Quantum Max Cut on a graph with 9 vertices and 15 edges

On 9 qubits, hᵢⱼ = (1 − SWAPᵢⱼ)/2 projects on a singlet. Bound the top eigenvalue λ of Σ hᵢⱼ over the 15 edges 1–2, 1–3, 1–5, 2–3, 2–7, 3–4, 3–9, 4–5, 4–6, 5–6, 5–8, 6–7, 7–8, 7–9, 8–9.

Bounds are rounded outwards (lower ones down, upper ones up). Percentages come from the printed bounds, and the share of λ that the matching achieves is rounded down.

Any state's score bounds λ from below. A maximum cut, {1,2,4,6,8,9} | {3,5,7}, misses 1–2, 4–6, 8–9, and scores 12/2 as a product state. Singlets on the matching 2–7, 3–9, 4–6, 5–8 leave 1/4 on the other edges, and score 4 + 11/4 = 6.75.

From above, a star of d edges has Σh ≤ (d+1)/2, so the positive parts of 2⟨h⟩ − 1 form a fractional matching. Its dual, yᵢ + yⱼ ≥ 1 with y = 1/2 on every vertex, gives λ ≤ (15 + 4.5)/2 = 9.75.

Squares of Hermitian operators are nonnegative, and expand by h² = h and {hᵢⱼ, hᵢₖ} = (hᵢⱼ + hᵢₖ − hⱼₖ)/2. Images are under the 6 symmetries generated by (1 2)(4 9)(5 7)(6 8) and (1 4)(2 6)(3 5)(8 9).
  (3 − 2(h₁₅ + h₅₈))² = 9 − 6(h₁₅ + h₅₈) − 2h₁₈, weight 1, 3 images
  (3 − 2(h₁₂ + h₁₃ + h₂₃))² = 9 − 6(h₁₂ + h₁₃ + h₂₃), weight 1, 3 images
The weighted sum is ≥ 0, with constant 3×9 + 3×9 = 54. Dropping non-edges, each coefficient of −h should reach 6:
  1–2, 4–6, 8–9: 6
  1–3, 2–3, 4–5, 5–6, 7–8, 7–9: 6
  1–5, 2–7, 3–4, 3–9, 5–8, 6–7: 6
So λ ≤ 54/6 = 9.

Diagonalization certifies 7.7254 ≤ λ ≤ 7.7255. Measured from the lower end, the stars are 26% off and these squares 16%. At level k of a hierarchy, a semidefinite program finds the best sum of squares of degree-k polynomials in Paulis or swaps:
  Pauli level 1 (8 moments): λ ≤ 10.7251, 39% off
  swap level 1 (80 moments): λ ≤ 8.2748, 7.1% off
  Pauli level 2 (80 moments): λ ≤ 8.0389, 4.1% off
  swap level 1 plus products of two edges (267 moments, 0.4 s): λ ≤ 7.7314, 0.078% off

Uncertified ⟨h⟩ at swap level 1 (in brackets, one of several top eigenstates, symmetrized), for one edge of each symmetry class: 0.61 (0.55) on 1–2, 0.42 (0.38) on 1–3, 0.65 (0.63) on 1–5. The relaxation puts 12.096 on the 36 pairs within {1…9}, where a total spin ≥ 1/2 allows (9 − 1)(9 + 3)/8 = 12. That constraint alone gives 8.2639, closing 2% of the gap.

Total spin 9/2 scores 0. For each lower total spin S, the top eigenvalue, and its bound from swap level 1 with ⟨hS²⟩ = S(S+1)⟨h⟩ imposed:
  S = 7/2, irrep [8,1], dimension 9 − 1 = 8: 3; bound 3.088
  S = 5/2, irrep [7,2], dimension 36 − 9 = 27: x/2 ≈ 5.658, where x⁴ − 27x³ + 251x² − 938x + 1200 = 0; bound 5.785
  S = 3/2, irrep [6,3], dimension 84 − 36 = 48: 7.505; bound 7.606
  S = 1/2, irrep [5,4], dimension 126 − 84 = 42: 7.725; bound 8.177
Only S = 1/2 has a bound reaching λ.

By the printed squares alone, the matching achieves 6.75/9 ≥ 75.0% of λ.